Two-dimensional H⁻ in a trap, antisymmetric: from a local energy fitted at a few configurations to a proof

Electrons 1 and 2 move in the xy plane around a fixed nucleus of charge 1. Their distances from it are a and b, and from each other u, and ∇ acts on the coordinates of both. A harmonic trap of frequency 0.08 pulls both towards the nucleus. E is the lowest level with orbital angular momentum 0 whose spatial wave function is antisymmetric in 1 and 2 and even under y → −y. In atomic units
  H = −∇²/2 + V, with V = −1/a − 1/b + 1/u + 2a²/625 + 2b²/625.
A large variational calculation gives E ≈ −1.86366 (computed). The task is to prove a lower bound without a basis set.

Use Hylleraas's coordinates s = a + b, t = a − b and u. Let p = ab, and let c = (a² + b² − u²)/(2ab) be the cosine of the angle at the nucleus. So V = 1/u − s/p + s²/625 + t²/625, and the configurations are |t| ≤ u ≤ s. The lowest state is unique and has no nodes beyond those that its symmetry forces, so it is χ times a function of s, t and u that is even in t, where χ = st. As ∇²χ = 0, ∇²(χf) = χΔf, where Δf = ∇²f + 2∇χ·∇f/χ. Then
  |∇s|² = 2, |∇t|² = 2, |∇u|² = 2, ∇s·∇t = 0, ∇s·∇u = s(1 − c)/u, ∇t·∇u = t(1 + c)/u, Δs = 4/s + s/p, Δt = 4/t − t/p, Δu = 6/u.

The local energy of φ = χ exp(−S) is
  W = Hφ/φ = V + ΔS/2 − |∇S|²/2.
For any state ψ of this form, integration by parts gives ⟨ψ|H − W|ψ⟩ = ∫|∇ψ − ψ∇φ/φ|²/2 ≥ 0, so E ≥ inf W (Barta's inequality). Here S must be finite inside the region. It may have cusps, but no kink across a surface, which would add a delta function to W. It is easy to choose the coefficients that maximize the lowest W on a sample of configurations, but that proves nothing, since the optimum tends to push W down wherever it is not sampled. So minimize W numerically to find a counterexample, a simple configuration where W is lower, add it to the sample, and optimize again. The coefficients are rounded one at a time, optimizing the rest again. Rounding can lower W a little. The final bound is a round number just below inf W, and its gap to E comes from the printed numbers. Where W can diverge, the constraint is that its leading coefficient is not negative. Limits are for ε → 0⁺.

Take S = αs + βu + γ(a² + b²) + δt²/s + ηt⁴/s³, for which
  W = 2(α + 3δ)/s + 20ηt²/s³ + 6ηt⁴/s⁵ + (3β + 1)/u + 4γ − β² + 2γa/s + 2γa/t + 2γb/s − 2γb/t + (α − 2)s/(2p) − 3δt²/(2sp) − 7ηt⁴/(2s³p) + s²/625 + t²/625 − (α − δt²/s² − 3ηt⁴/s⁴ + γa + γb)² − (2δt/s + 4ηt³/s³ + γa − γb)² − βs(1 − c)(α − δt²/s² − 3ηt⁴/s⁴ + γa + γb)/u − βt(1 + c)(2δt/s + 4ηt³/s³ + γa − γb)/u.
The last two terms of S were picked by scanning about 70 simple ones, with constants sized from the variational wave function. That scan already optimized S over all configurations, and proved E ≥ −1.969 with
  S = 1.324s − 0.01u − 0.03(a² + b²) − 0.377t²/s + 0.065t⁴/s³.
Here the coefficients are found again from a sample, and the known optimum's gap to E sets how finely to round, and when to stop.

Begin with a sample of typical configurations, drawn at random from the variational wave function and moved to the nearest points of a coarse grid:
  s = 2.2, t = 2, u = 2 (in line on the same side of the nucleus): W ≈ −9.962 + 6.147α + 1.5β + 8γ − 10.26δ − 15.67η − (α + 2.2γ − 0.8264δ − 2.049η)² − (β + 2γ + 1.818δ + 3.005η)²
  s = 7, t = 3, u = 5 (78° apart as seen from the nucleus): W ≈ −0.407 + 0.636α + 0.6β + 8γ + 0.664δ + 0.471η − (α + 0.56β + 7γ − 0.184δ − 0.101η)² − (0.828β + 1.3γ + 0.372δ + 0.137η)² − (2.7γ + 0.772δ + 0.284η)²
  s = 3.7, t = 3, u = 3.2 (62° apart as seen from the nucleus): W ≈ −2.807 + 2.118α + 0.9375β + 8γ − 1.49δ − 0.519η − (α + 0.3057β + 3.7γ − 0.6574δ − 1.297η)² − (0.9521β + 2.173γ + 1.175δ + 1.544η)² − (2.068γ + 1.118δ + 1.47η)²
  s = 3, t = 2, u = 2.5 (84° apart as seen from the nucleus): W ≈ −1.979 + 1.867α + 1.2β + 8γ + 0.4δ + 1.699η − (α + 0.54β + 3γ − 0.4444δ − 0.5926η)² − (0.8417β + 1.046γ + 0.697δ + 0.6196η)² − (1.705γ + 1.137δ + 1.01η)²
  s = 5.2, t = 3, u = 5 (141° apart as seen from the nucleus): W ≈ −0.8953 + 0.9611α + 0.6β + 8γ + 0.5782δ + 0.9609η − (α + 0.9224β + 5.2γ − 0.3328δ − 0.3323η)² − (0.3862β + 0.527γ + 0.2027δ + 0.1349η)² − (2.953γ + 1.136δ + 0.7561η)²
  s = 2, t = 1, u = 2 (in line on opposite sides of the nucleus): W ≈ −2.159 + 2.333α + 1.5β + 8γ + 2δ + 2.104η − (α + β + 2γ − 0.25δ − 0.1875η)² − (γ + δ + 0.5η)²

Round 1. The best coefficients for the sample are about η = 0.16, δ = −0.46, γ = −0.019, β = −0.117 and α = 1.388, and the lowest W in it is then −1.763. That is above the computed E, so W must be lower somewhere else.
A counterexample is s = ε, t = 0, u = ε (both at the nucleus, in line on opposite sides of the nucleus), where
  εW → 4α + 3β + 6δ − 3.
With these coefficients that is −0.56, so W → −∞. Add it to the sample.

Round 2. The best coefficients for the sample are about η = 0.16, δ = −0.42, γ = −0.035, β = −0.13 and α = 1.49, and the lowest W in it is then −1.765. That is above the computed E, so W must be lower somewhere else.
A counterexample is s = 8 + ε, t = 8, u = 8 (electron 2 at the nucleus, in line on the same side of the nucleus), where
  εW → α − 3δ − 7η − 2.
With these coefficients that is −0.37, so W → −∞. Add it to the sample.

Round 3. The best coefficients for the sample are about η = 0.0027, δ = −0.308, γ = −0.0011, β = 0.158 and α = 1.095, and the lowest W in it is then −1.842. That is above the computed E, so W must be lower somewhere else.
A counterexample is s = 3.01, t = 3, u = 3.01 (in line on opposite sides of the nucleus), where
  W ≈ −199.97 + 100.83α + 0.99668β + 8γ − 296.51δ − 683.33η − (α + β + 3.01γ − 0.99337δ − 2.9603η)² − (3γ + 1.9934δ + 3.9603η)².
With these coefficients that is −2.695. Add it to the sample.

Round 4. The best coefficients for the sample are about η = −0.0019, δ = −0.305, γ = 0.0004, β = 0.167 and α = 1.083, and the lowest W in it is then −1.848. That is above the computed E, so W must be lower somewhere else.
A counterexample is s = 1.43ε, t = ε, u = 1.43ε (both at the nucleus, in line on opposite sides of the nucleus), where
  εW tends to about 4.1357α + 2.0979β + 0.1803δ + 3.261η − 4.7749.
With these coefficients that is −0.0068, so W → −∞. Add it to the sample.

Round 5. The best coefficients for the sample are about η = −0.0023, δ = −0.3, γ = −0.0027, β = 0.169 and α = 1.094, and the lowest W in it is then −1.849. That is above the computed E, so W must be lower somewhere else.
A counterexample is s = 3.1, t = 3, u = 3.1 (in line on opposite sides of the nucleus), where
  W ≈ −19.9755 + 10.8091α + 0.967742β + 8γ − 26.6208δ − 54.6623η − (α + β + 3.1γ − 0.936524δ − 2.63123η)² − (3γ + 1.93548δ + 3.62526η)².
With these coefficients that is −2.630. Add it to the sample.

Round 6. The best coefficients for the sample are about η = 0.057, δ = −0.37, γ = −0.022, β = 0.037 and α = 1.29, and the lowest W in it is then −1.895.
A counterexample is s = 5, t = 4, u = 5 (in line on opposite sides of the nucleus), where
  W ≈ −1.9566 + 1.5111α + 0.6β + 8γ − 0.93333δ − 0.13426η − (α + β + 5γ − 0.64δ − 1.2288η)² − (4γ + 1.6δ + 2.048η)².
With these coefficients that is −2.055. Add it to the sample.

Round 7. The best coefficients for the sample are about η = 0.045, δ = −0.344, γ = −0.01, β = −0.022 and α = 1.283, and the lowest W in it is then −1.938.
A counterexample is s = 5.7, t = 5.2, u = 5.2 (in line on the same side of the nucleus), where
  W ≈ −3.896 + 2.443α + 0.5769β + 8γ − 4.17δ − 6.493η − (α + 5.7γ − 0.8323δ − 2.078η)² − (β + 5.2γ + 1.825δ + 3.037η)².
With these coefficients that is −2.045. Add it to the sample.

Round 8. The best coefficients for the sample are about η = 0.091, δ = −0.414, γ = −0.036, β = −0.031 and α = 1.395, and the lowest W in it is then −1.955.
A counterexample is s = 0.2, t = 0, u = 0.2 (in line on opposite sides of the nucleus), where
  W ≈ −15 + 20α + 15β + 8γ + 30δ − (α + β + 0.2γ)².
With these coefficients that is −2.114. Add it to the sample.

Round 9. The best coefficients for the sample are about η = 0.091, δ = −0.41, γ = −0.038, β = −0.031 and α = 1.407, and the lowest W in it is then −1.956.
A counterexample is s = 5, t = 4, u = 4 (in line on the same side of the nucleus), where
  W ≈ −1.9066 + 1.5111α + 0.75β + 8γ − 0.93333δ − 0.13426η − (α + 5γ − 0.64δ − 1.2288η)² − (β + 4γ + 1.6δ + 2.048η)².
With these coefficients that is −2.033. Add it to the sample.

Round 10. The best coefficients for the sample are about η = 0.068, δ = −0.38, γ = −0.037, β = −0.012 and α = 1.336, and the lowest W in it is then −1.962.
No configuration is much lower now. With S = 1.336s − 0.012u − 0.037(a² + b²) − 0.38t²/s + 0.068t⁴/s³, the inequality W ≥ −1.974, with its denominators cleared, was verified rigorously for all configurations by Bernstein subdivision. That proves E ≥ −1.974, which leaves a gap of 0.11 to the computed E. This bound is worse than the −1.969 that the scan had already proved. Without rounding, the lowest W in the sample could reach −1.961 (computed). So no coefficients can give more than about that, and the rest of the gap needs more terms.